Bounds on the charge gap of a C₁₃H₁₃ radical with one hexagon in the Hubbard model

The molecule is C₁₃H₁₃, with the SMILES [CH2]C(=C)c1c(C=C)cccc1C=C. Its 13 carbons, numbered in that order, have one π orbital each, and the 13 bonds are 1–2–3, 4–5–6–7, 8–9–10–11–12–13, 2–4, 4–11 and 5–8. The Hamiltonian is H = −t Σ hᵢⱼ + U Σ nᵢ↑nᵢ↓, where hᵢⱼ = Σσ (c†ᵢσ cⱼσ + h.c.) hops along a bond. Here t = 1 and U = 2, so energies are in units of t.

E(N) is the lowest energy of this finite lattice model with N π electrons and any spin. We bound Δ = E(14) + E(12) − 2E(13), the model's ionization energy less its electron affinity.

Bounds are rounded outwards (lower ones down, upper ones up). Differences and percentages come from the printed numbers.

The Hückel levels are ±2.3583, ±1.6180 (twice), ±1.1994, ±0.6180 (twice) and 0, so 13 free electrons leave an open shell, with one in the orbital at 0. Atom by atom, the frontier orbital is (0.71, 0, −0.71, 0, 0, 0, 0, 0, 0, 0, 0, 0, 0) at 0. The graph is bipartite, so particle–hole symmetry gives E(14) = E(12) + 2.

energy | N = 12 | N = 13 | N = 14 | second difference
free electrons | −16.0594 | −16.0594 | −16.0594 | 0.0000
least interaction energy | 0 | 0 | 2 | 2
best determinant found (upper bounds) | −10.404 | −9.926 | −8.404 | 1.044
matrix-product state (upper bounds) | −11.153 | −10.810 | −9.152 | 1.315

To prove Δ > 0, lower bounds on E(12) and E(14) must add up to more than 2×(−10.810) = −21.620. For each N we minimize ⟨H⟩ over moments for which ⟨A†B⟩ is a positive semidefinite matrix and ⟨A†(Σnᵢ − N)⟩ = 0, averaging over the four permutations of the atoms that preserve H, and verify the dual solution in interval arithmetic. For N = 13 every multiplet has a member with total Sᶻ = ½, so that is fixed too. Rung 0 draws A and B from 1, cᵢσ, nᵢ, nᵢ↑nᵢ↓, cᵢ↑cᵢ↓ and the spins Sᵢ, and each later rung adds a family, all together with adjoints, spin-rotated images and i ↔ j.

rung | added | most moments | seconds | E(12) ≥ | E(13) ≥ | E(14) ≥ | Δ ≥ | Δ ≤
0 | – | 323 | 0.6 | −16.060 | −16.060 | −14.060 | −8.500 | 11.815
1 | nᵢ↓cᵢ↑ on the 13 atoms | 435 | 0.6 | −12.087 | −11.299 | −10.087 | −0.554 | 2.293
2 | Sᶻᵢcⱼ↑ + S⁻ᵢcⱼ↓ on the 13 bonds | 839 | 2.4 | −11.648 | −11.003 | −9.648 | 0.324 | 1.701
3 | Sᶻᵢcₖ↑ + S⁻ᵢcₖ↓ on the 17 pairs i, k two bonds apart | 1736 | 12 | −11.520 | −10.919 | −9.520 | 0.580 | 1.533
4 | c†ⱼ↓cᵢ↑cᵢ↓ on the 13 bonds | 2620 | 33 | −11.501 | −10.915 | −9.501 | 0.618 | 1.525
5 | nᵢcⱼ↑ on the 13 bonds | 3688 | 79 | −11.435 | −10.874 | −9.435 | 0.750 | 1.443
6 | c†ᵢσ cⱼσ′ and cᵢσ cⱼσ′ on the 13 bonds | 4131 | 108 | −11.434 | −10.873 | −9.434 | 0.752 | 1.441

Rung 2 is the first to prove Δ > 0. By the last, 13 electrons are favoured over both 12 and 14 for every chemical potential between −10.810 + 11.434 = 0.624 and −9.434 + 10.810 = 1.376. The last brackets on the three energies are 0.281, 0.063 and 0.282 wide, which makes that on Δ 0.689 wide, or 52% of the trial states' |Δ|.

Rung 4 gives these bounds when it is told less about the sector.

rung 4 with | E(12) ≥ | E(13) ≥ | E(14) ≥ | Δ ≥ | Δ ≤
no condition on Sᶻ | −11.501 | −10.921 | −9.501 | 0.618 | 1.537
only ⟨Σnᵢ⟩ = N | −11.501 | −10.921 | −9.501 | 0.618 | 1.537

These are some of the last rung's uncertified moments, with the symmetry-averaged trial states' in brackets.

moment | N = 12 | N = 13 | N = 14
⟨n₁⟩ | 0.784 (0.935) | 1.000 (1.000) | 1.216 (1.064)
⟨n₂⟩ | 0.886 (0.922) | 1.000 (1.000) | 1.114 (1.077)
⟨n₄⟩ | 0.952 (0.844) | 1.000 (1.000) | 1.048 (1.154)
⟨n₅⟩ | 0.942 (0.919) | 1.000 (1.000) | 1.058 (1.081)
⟨n₆⟩ | 0.970 (0.940) | 1.000 (1.000) | 1.030 (1.060)
⟨n₇⟩ | 0.959 (0.917) | 1.000 (1.000) | 1.041 (1.083)
⟨n₈⟩ | 0.948 (0.950) | 1.000 (1.000) | 1.052 (1.052)
Σ⟨nᵢ↑nᵢ↓⟩ | 1.695 (1.712) | 2.075 (2.136) | 2.695 (2.712)

For other values of U rung 3 gives:

U | E(12) | E(13) | E(14) | Δ ≥ | trial Δ | Δ ≤
1 | [−13.474, −13.045] | [−13.219, −13.183] | [−12.474, −12.045] | 0.418 | 1.276 | 1.348
4 | [−9.055, −8.418] | [−7.674, −7.414] | [−5.055, −4.415] | 0.718 | 1.995 | 2.515
8 | [−6.656, −5.832] | [−4.453, −4.207] | [1.344, 2.163] | 3.102 | 4.745 | 5.237
16 | [−4.936, −4.153] | [−2.303, −2.187] | [11.064, 11.844] | 10.502 | 12.065 | 12.297